6 repelling beads joined by 12 springs

Classical beads a to f move in three dimensions. Each of the springs ab, ac, ad, af, bc, bf, cd, ce, cf, de, df, ef has the energy r²/2, and each of the 15 pairs of beads adds 1/r, r being their distance. Springs can cross. Enclose the lowest energy E₀.

Bounds are rounded outwards (lower ones down, upper ones up), the best c down, and energies in other dimensions up. Gaps come from the printed bounds.

For any w > 0, 1/r ≥ m(w) − wr²/2 with m = (3/2)w^(1/3), and equality at w = 1/r³. Giving each pair a weight w leaves Σ m(w) plus a quadratic form in the positions, with the matrix Ω = L − L(w), where L is the springs' graph Laplacian and L(w) that of the weights. So Ω ⪰ 0 proves E₀ ≥ Σ m(w).

Equal weights. The degrees are 4, 3, 5, 4, 3, 5, and det(λ − L) = λ(λ − 4)(λ − 6)²(λ² − 8λ + 14). Its lowest nonzero root, 2.5858, must cover the eigenvalue 6w of L(w), so w = 0.4309 (rounded down) and E₀ ≥ 16.99.

Paths. There are 12, 3 pairs at graph distances D = 1, 2. Try w = c/D³. By Cauchy–Schwarz a pair's r² is at most D times the sum of r² along a shortest path, so it loads each spring there by c/D², shared equally among such paths. The loads, divided by c, are
bc bf ce ef: 1 + (5/6)/4 = 1.2083
ad: 1 + (2/3)/4 = 1.1667
ab ac af cd de df: 1 + (1/3)/4 = 1.0833
cf: 1
Loads up to 1 keep Ω ⪰ 0, so c ≈ 0.8276. The unrounded c gives m ≈ 1.4083, 0.7042 and E₀ ≥ 19.01. Testing Ω directly allows c = 0.8583, for 19.24.

Free weights. E is convex in the Gram matrix of the beads, so its minimum in 5 dimensions is easy to find, and its unrounded distances give the best w, here rounded down.
pairs | D | r | w | m
ab de | 1 | 1.026 | 0.926 | 1.46205
ac af cd df | 1 | 1.022 | 0.935 | 1.46677
ad | 1 | 1.083 | 0.786 | 1.38431
bc bf ce ef | 1 | 1.101 | 0.749 | 1.36223
cf | 1 | 0.913 | 1.31 | 1.64128
ae bd | 2 | 1.785 | 0.175 | 0.83902
be | 2 | 1.968 | 0.131 | 0.76181
Ω has the diagonal 0.243, 0.27, 0.322, 0.243, 0.27, 0.322, and exact elimination finds only the positive pivots 0.243, 0.247, 0.008, 0.005, 0.005. So E₀ ≥ 19.7055. Weights of 14 digits (<0.01 s) give 19.713224, and with the best of 150 descents in 3D,
19.713224 ≤ E₀ ≤ 19.713225.

Relative to the upper bound, the gap is 14% with equal weights, 3.6% with paths, 2.4% with the best c and under 0.0001% with free weights. The relaxed optimum spans 3 dimensions (numerically), with Σx² = 2.52, 0.957, 0.417 along its principal axes. The best energies found in 1D (22.8788) and in 2D (20.2848) obey the same bound.